LiHe₄¹⁰⁺ as a regular pentagon, lowest π state: a lower bound from the local energy of a combination of Slater functions

An electron moves around these fixed nuclei, with positions (x, y, z) in bohr:
  1: charge 3 at (1.84, 0, 0)
  2: charge 2 at (−0.04, 2.59, 0)
  3: charge 2 at (−3.08, 1.6, 0)
  4: charge 2 at (−3.08, −1.6, 0)
  5: charge 2 at (−0.04, −2.59, 0)
E is the lowest level that is odd in z. In atomic units, without the constant repulsion between the nuclei, H = −∇²/2 + V, where V is the sum over the nuclei of −(charge)/(distance from the nucleus). The lowest such state is χ = z times a positive function, as it has no nodes beyond those that its symmetry forces. Since ∇²χ = 0, ∇²(χf) = χΔf, where Δf = ∇²f + 2∇χ·∇f/χ.
A variational calculation with many Gaussians gives E ≈ −3.161 (computed). The task is to prove a lower bound without a basis set.

Terms that are alike share a coefficient, and are written as sums:
  Σ is over all the nuclei
  Σ_A is over nucleus 1
  Σ_B is over nuclei 2 and 5
  Σ_C is over nuclei 3 and 4
  Σ_K is over the pairs (1, 2) and (1, 5), 3.2 apart
  Σ_L is over the pairs (2, 3) and (5, 4), 3.2 apart
  Σ_M is over the pair (3, 4), 3.2 apart
Inside a sum, a is the electron's distance from the first nucleus and b from the second. So |∇a| = 1 and Δa = 4/a, and c = ∇a·∇b is the cosine of the angle between the directions to the two nuclei. Also r² = x² + y² + z².

For a positive function P, which may have cusps but no kink across a surface, the local energy of φ = χP is
  W = Hφ/φ = V − ΔP/(2P).
For any state ψ of this symmetry, integration by parts gives ⟨ψ|H − W|ψ⟩ = ∫|∇ψ − ψ∇φ/φ|²/2 ≥ 0, so E ≥ inf W (Barta's inequality). If P is a linear combination of fixed functions, W ≥ a given bound is one linear constraint on the coefficients for each point, so the best bound comes from linear programs, and needs no integrals. Only a few constraints are active. Adding a multiple of f to P changes W at the rate ((V − W)f − Δf/2)/P. The sum of these rates, weighted by the active constraints' Lagrange multipliers, is the rate at which the best bound starts to change, so it gives the coefficient's sign. The exception is an f that outgrows P far away, as a negative coefficient would then make P negative. Limits are for ε → 0⁺. Where W diverges, the constraint is that its leading coefficient is not negative, and the rates are those of that coefficient. The rates use the printed coefficients. Multipliers and optimized values are only computed. The multipliers add up to 1, apart from those where W diverges, and negligible ones are left out. “Proved” means that P > 0 and W ≥ the bound were verified for all configurations by interval arithmetic on boxes, with 1/r as a coordinate far away, and with each pole bounded through its coefficient. Proved bounds are rounded down, and the gaps and their percentages come from the bounds and E as printed.

Far away, W tends to −k²/2 if P falls off as exp(−kr), so the bound can only approach E if k ≤ √(−2E) ≈ 2.51. Start with equal orbitals on all the nuclei, P = Σ(exp(−2.4a)). At a nucleus, W has a pole with coefficient 4.8/P minus the charge. For one nucleus of each kind:
  nucleus 1: P ≈ 1.001, coefficient 1.795
  nucleus 2: P ≈ 1.001, coefficient 2.795
  nucleus 3: P ≈ 1.001, coefficient 2.795
No pole is negative, and E ≥ −5.2 is proved, which leaves a gap of 2.0 to the computed E. W is lowest at (−0.8, 0, 0), 2.6 from nucleus 1, which is constraint (1).

Each new term comes from a scan of simple ones, with exponents and constants sized from the variational calculation. Every candidate in turn is added, with all the coefficients roughly optimized, and is set aside if that fails or makes them very large. One of the rest is picked by how close its bound comes to the computed E, with a penalty for a long formula. The other candidates shown are sampled afterwards, favouring those that gain, but leaving out any that beat it or nearly tie. Pairs of the candidates shown are tried too, though some may be skipped. A pair is kept only if it looks clearly better than those tried that include the term picked and have no tiny coefficient. The search also tries dropping a term that it added earlier. These tries are reported only when they are adopted.

Round 1. About 100 candidates are tried for a term βf, including these:
  f = exp(−2.4√(5 + r²)), Δf = (5.76r²/(5 + r²) + 2.4r²/((5 + r²)√(5 + r²)) − 12/√(5 + r²)) exp(−2.4√(5 + r²)).
  f = Σ_M(exp(−2.4a − 1.2b) + exp(−1.2a − 2.4b)), Δf = Σ_M((−9.6/a − 4.8/b + 1.44(5 + 4c)) exp(−2.4a − 1.2b) + (−4.8/a − 9.6/b + 1.44(5 + 4c)) exp(−1.2a − 2.4b)).
  f = Σ_C(a exp(−4a)), Δf = Σ_C((4/a − 24 + 16a) exp(−4a)).
  f = Σ_M(b exp(−2.4a) + a exp(−2.4b)), Δf = Σ_M((4/b − 9.6b/a + 5.76b − 4.8c) exp(−2.4a) + (4/a − 9.6a/b + 5.76a − 4.8c) exp(−2.4b)). It outgrows P far away, so β ≥ 0.
  f = Σ_A(a exp(−4a)), Δf = Σ_A((4/a − 24 + 16a) exp(−4a)).
  f = Σ_M(exp(−2.4b)/(5 + a) + exp(−2.4a)/(5 + b)), Δf = Σ_M((−9.6/(a(5 + b)) + 5.76/(5 + b) − 4/(b(5 + b)²) + 4.8c/(5 + b)² + 2/(5 + b)³) exp(−2.4a) + (−9.6/(b(5 + a)) + 5.76/(5 + a) − 4/(a(5 + a)²) + 4.8c/(5 + a)² + 2/(5 + a)³) exp(−2.4b)).
With all the coefficients optimized again:
  f | rate at (1) | best β | bound
  exp(−2.4√(5 + r²)) | 1.5 | 48 | −4.22
  Σ_M(exp(−2.4a − 1.2b) + exp(−1.2a − 2.4b)) | −0.011 | no gain (meaning under about 1% of what is left to gain)
  Σ_C(a exp(−4a)) | −0.031 | −3.3 | −5.09
  Σ_M(b exp(−2.4a) + a exp(−2.4b)) | −0.010 | no gain
  Σ_A(a exp(−4a)) | −0.025 | −3.0 | −5.10
  Σ_M(exp(−2.4b)/(5 + a) + exp(−2.4a)/(5 + b)) | −0.0033 | no gain
Keep exp(−2.4√(5 + r²)), so that P = Σ(exp(−2.4a)) + β exp(−2.4√(5 + r²)).
With β = 50, E ≥ −4.22 is proved, which leaves a gap of 1.1.
At the optimum, the active constraint is:
  (1) (−2.54, 0, 0), 1.7 from nuclei 3 and 4: multiplier 1

Round 2. About 100 candidates are tried for a term γf, including these:
  f = Σ_C(a exp(−2.4a)), Δf = Σ_C((4/a − 14.4 + 5.76a) exp(−2.4a)). It outgrows P far away, so γ ≥ 0.
  f = Σ_B(a² exp(−2.4a)), Δf = Σ_B((10 − 19.2a + 5.76a²) exp(−2.4a)). It outgrows P far away, so γ ≥ 0.
  f = r² exp(−2.4√(5 + r²)), Δf = (10 + 5.76r⁴/(5 + r²) + 2.4r⁴/((5 + r²)√(5 + r²)) − 21.6r²/√(5 + r²)) exp(−2.4√(5 + r²)). It outgrows P far away, so γ ≥ 0.
  f = Σ_C(a² exp(−6a)), Δf = Σ_C((10 − 48a + 36a²) exp(−6a)).
  f = Σ_L((a + b)² exp(−1.2a − 1.2b)), Δf = Σ_L((8(a + b)/a − 4.8(a + b)²/a + 8(a + b)/b − 4.8(a + b)²/b + 4(1 + c) − 9.6(1 + c)(a + b) + 2.88(1 + c)(a + b)²) exp(−1.2a − 1.2b)). It outgrows P far away, so γ ≥ 0.
With all the coefficients optimized again:
  f | rate at (1) | best γ | bound
  Σ_C(a exp(−2.4a)) | 0.86 | 0.84 | −4.00
  Σ_B(a² exp(−2.4a)) | −0.050 | no gain
  r² exp(−2.4√(5 + r²)) | 0.025 | 12 | −4.04
  Σ_C(a² exp(−6a)) | −0.025 | −12 | −4.01
  Σ_L((a + b)² exp(−1.2a − 1.2b)) | 1.2 | 0.40 | −4.02
Keep Σ_C(a exp(−2.4a)), so that P = Σ(exp(−2.4a)) + β exp(−2.4√(5 + r²)) + γ Σ_C(a exp(−2.4a)).
With γ = 0.8 and β = 100, E ≥ −4.01 is proved, which leaves a gap of 0.85.

Round 3. About 100 candidates are tried for a term δf, including these:
  f = Σ_B(a² exp(−6a)), Δf = Σ_B((10 − 48a + 36a²) exp(−6a)).
  f = x² exp(−4√(2 + r²)), Δf = (2 + 16r²x²/(2 + r²) + 4r²x²/((2 + r²)√(2 + r²)) − 36x²/√(2 + r²)) exp(−4√(2 + r²)).
  f = Σ_A(a³ exp(−2.4a)), Δf = Σ_A((18a − 24a² + 5.76a³) exp(−2.4a)). It outgrows P far away, so δ ≥ 0.
  f = Σ_K((a + b) exp(−1.2a − 1.2b)), Δf = Σ_K((4/a − 4.8(a + b)/a + 4/b − 4.8(a + b)/b − 4.8(1 + c) + 2.88(1 + c)(a + b)) exp(−1.2a − 1.2b)).
  f = Σ_K((a + b)² exp(−1.2a − 1.2b)), Δf = Σ_K((8(a + b)/a − 4.8(a + b)²/a + 8(a + b)/b − 4.8(a + b)²/b + 4(1 + c) − 9.6(1 + c)(a + b) + 2.88(1 + c)(a + b)²) exp(−1.2a − 1.2b)). It outgrows P far away, so δ ≥ 0.
With all the coefficients optimized again:
  f | best δ | bound
  Σ_B(a² exp(−6a)) | −10 | −3.98
  x² exp(−4√(2 + r²)) | no gain
  Σ_A(a³ exp(−2.4a)) | 0.074 | −3.96
  Σ_K((a + b) exp(−1.2a − 1.2b)) | 3.9 | −3.92
  Σ_K((a + b)² exp(−1.2a − 1.2b)) | 0.44 | −3.89
Keep Σ_K((a + b)² exp(−1.2a − 1.2b)), so that P = Σ(exp(−2.4a)) + β exp(−2.4√(5 + r²)) + γ Σ_C(a exp(−2.4a)) + δ Σ_K((a + b)² exp(−1.2a − 1.2b)).
With δ = 0.4, γ = 1.3 and β = 60, E ≥ −3.9 is proved, which leaves a gap of 0.74.

Round 4. So far k = 2.4. Try other values in P = Σ(exp(−ka)) + β exp(−k√(5 + r²)) + γ Σ_C(a exp(−ka)) + δ Σ_K((a + b)² exp(−0.5ka − 0.5kb)), optimizing the coefficients for each:
  k = 1.8: −3.80
  k = 2: −3.82
  k = 2.1: −3.82
  k = 2.3: −3.83
  k = 2.4: −3.89
  k = 2.5: −3.96
Keep k = 1.8, so that P = Σ(exp(−1.8a)) + β exp(−1.8√(5 + r²)) + γ Σ_C(a exp(−1.8a)) + δ Σ_K((a + b)² exp(−0.9a − 0.9b)).
With δ = 0, γ = 0 and β = 10, E ≥ −3.81 is proved, which leaves a gap of 0.65.

Round 5. About 100 candidates are tried for a term ηf, including these:
  f = Σ_L((a − b) exp(−1.8a)), Δf = Σ_L((4/a − 4/b − 10.8 + 7.2b/a + 3.24a − 3.24b + 3.6c) exp(−1.8a)).
  f = exp(−1.8√(2 + r²)), Δf = (3.24r²/(2 + r²) + 1.8r²/((2 + r²)√(2 + r²)) − 9/√(2 + r²)) exp(−1.8√(2 + r²)).
  f = Σ_K(exp(−1.44a − 0.36b)), Δf = Σ_K((−5.76/a − 1.44/b + 0.1296(17 + 8c)) exp(−1.44a − 0.36b)).
  f = Σ_L((a + b)² exp(−0.9a − 0.9b)), Δf = Σ_L((8(a + b)/a − 3.6(a + b)²/a + 8(a + b)/b − 3.6(a + b)²/b + 4(1 + c) − 7.2(1 + c)(a + b) + 1.62(1 + c)(a + b)²) exp(−0.9a − 0.9b)).
With all the coefficients optimized again:
  f | best η | bound
  Σ_L((a − b) exp(−1.8a)) | 0.17 | −3.77
  exp(−1.8√(2 + r²)) | no gain
  Σ_K(exp(−1.44a − 0.36b)) | 0.71 | −3.67
  Σ_L((a + b)² exp(−0.9a − 0.9b)) | no gain
Keep Σ_K(exp(−1.44a − 0.36b)), so that P = Σ(exp(−1.8a)) + β exp(−1.8√(5 + r²)) + γ Σ_C(a exp(−1.8a)) + δ Σ_K((a + b)² exp(−0.9a − 0.9b)) + η Σ_K(exp(−1.44a − 0.36b)).
With η = 0.6, δ = 0, γ = 0.7 and β = 10, E ≥ −3.68 is proved, which leaves a gap of 0.52.

So far, P = Σ(exp(−1.8a)) + 10 exp(−1.8√(5 + r²)) + 0.7 Σ_C(a exp(−1.8a)) + 0.6 Σ_K(exp(−1.44a − 0.36b))
gives E ≥ −3.68. The gap is 16% of the binding energy, −E.

The search went further. Those steps are left out, as each gained little or was not proved, but they did lead to a better bound. The best one proved is E ≥ −3.61, which leaves a gap of 0.45, and comes from
  P = Σ(exp(−1.8a)) + 20 exp(−1.8√(5 + r²)) + 0.9 Σ_C(a exp(−1.8a)) + 2 Σ_K(exp(−1.44a − 0.36b)) + 2 Σ_L(exp(−0.36a − 1.44b)).